Free energy of a mixed-spin Heisenberg cluster of seven sites

Quantum spins a, c, d, e, f, g of size 1 and b of size 1/2 have H = ΣJ S·S′ = a·b + a·d + a·e + b·d + b·e + b·f + b·g + c·e. With ħ and Boltzmann's constant 1, bound F = −T ln Z at T = 2.

Bounds are rounded outwards (lower ones down, upper ones up), and the gaps between them come from the printed numbers.

There are 3⁶ × 2 = 1458 states. With X = S(S + 1) = 2 and 3/4, the means mₙ of Hⁿ over them are m₁ = 0, m₂ = ΣJ²XX′/3 = (5×(3/4)×2 + 3×2²)/3 = 13/2 and, with two triangles, abd and abe, m₃ = (2/3)ΣΠ(JX) − ΣJ³XX′/6 = (2/3)(2×3) − (39/2)/6 = 3/4. Exact integer traces give the next ones as 7535/72, −25/16, 657599/288, −1790411/1728.

Adding angular momenta, (a·b + a·d + b·d) ≥ −2, e·(a + c) ≥ −3 and b·(e + f + g) ≥ −2, so H ≥ −7. Parallel spins give the ceiling 11/2.

Z/1458 is the mean over the spectrum of φ(x) = exp(−(1/2)x), whose derivatives alternate in sign. A Gauss, Radau or Lobatto rule replaces the spectrum by a few weighted nodes with the same first K moments. It fixes none, one or both of those two ends as nodes, and the others are the roots of an orthogonal polynomial. By Hermite's remainder it overestimates Z if it has a node at −7, and otherwise underestimates it.
K = 2: Radau gives (13/111) φ(−7) + (98/111) φ(13/14) ≈ 3.878 + 0.555, so F ≥ −17.548.
   Radau gives (121/147) φ(−13/11) + (26/147) φ(11/2) ≈ 1.4863 + 0.0113, so F ≤ −15.377.
K = 3: Lobatto gives 0.05630 φ(−7) + 0.8229 φ(−21/64) + 0.1208 φ(11/2) ≈ 1.864 + 0.970 + 0.008, so F ≥ −16.659.
   Gauss, from the roots of 26x² − 3x − 169, gives 0.5113 φ((3 − √17585)/52) + 0.4887 φ((3 + √17585)/52) ≈ 1.778 + 0.133, so F ≤ −15.864.
K = 4: Radau, from the roots of 10134x² − 16873x − 51289, gives 0.02588 φ(−7) + 0.6183 φ(−1.566) + 0.3558 φ(3.231) ≈ 0.857 + 1.353 + 0.071, so F ≥ −16.219.
   Radau, from the roots of 10818x² + 23429x − 41153, gives 0.325852 φ(−3.3137) + 0.603865 φ(1.148) + 0.0702830 φ(11/2) ≈ 1.7084 + 0.3401 + 0.0045, so F ≤ −16.008.
K = 5: Lobatto, from the roots of x² + 0.5611x − 4.331, gives 0.01479 φ(−7) + 0.4495 φ(−2.380) + 0.4817 φ(1.819) + 0.05401 φ(11/2) ≈ 0.490 + 1.478 + 0.194 + 0.003, so F ≥ −16.115.
   Gauss, from the roots of x³ + 0.297079x² − 16.1347x − 2.68101, gives 0.1854 φ(−4.086) + 0.5979 φ(−0.1659) + 0.2167 φ(3.954) ≈ 1.4301 + 0.6496 + 0.0300, so F ≤ −16.062.
K = 6: Radau, from the roots of x³ − 1.5896x² − 12.993x + 6.8676, gives 0.008403 φ(−7) + 0.2900 φ(−3.178) + 0.5352 φ(0.5071) + 0.1664 φ(4.261) ≈ 0.278 + 1.421 + 0.415 + 0.020, so F ≥ −16.086.
   Radau, from the roots of x³ + 2.91456x² − 10.4659x − 12.6382, gives 0.11700 φ(−4.5939) + 0.52520 φ(−1.0194) + 0.3195 φ(2.699) + 0.03828 φ(11/2) ≈ 1.1634 + 0.8743 + 0.0829 + 0.0024, so F ≤ −16.075.

Twenty traces took 0.8 s. Gaps are relative to −T ln 1458 − F, which is 1.51 at the last row's midpoint.
K | F ≥ | F ≤ | gap
6 | −16.086 | −16.075 | 0.73%
7 | −16.0809 | −16.0788 | 0.14%
8 | −16.07975 | −16.07941 | 0.023%
9 | −16.079576 | −16.079525 | 0.0034%
10 | −16.0795492 | −16.0795423 | 0.00046%
11 | −16.07954541 | −16.07954456 | 5.6×10⁻⁵%
For the lower bound at K = 6, the bond-by-bond floor −11 gives −16.103, and the floor −6.43 from a certified diagonalization gives −16.085.

The susceptibility has χT = tr M²e^(−H/T)/Z, with M = ΣSᶻ. The same rules bound that trace, on the spectrum weighted by M², and it is divided by the opposite bound on Z. The mean of M² over all states is ΣX/3 = 17/4, that of M²H is (2/9)ΣJXX′ = 13/3, and higher powers of H give 7451/216, 36925/432, 1634827/2592, 10074299/5184. With K = 12:
T | F ≥ | F ≤ | χT ≥ | χT ≤
8 | −58.682 | −58.681 | 3.761 | 3.762
4 | −29.932 | −29.931 | 3.374 | 3.375
2 | −16.080 | −16.079 | 2.829 | 2.830
1 | −9.938 | −9.937 | 2.242 | 2.244
1/2 | −7.65 | −7.62 | 1.72 | 1.90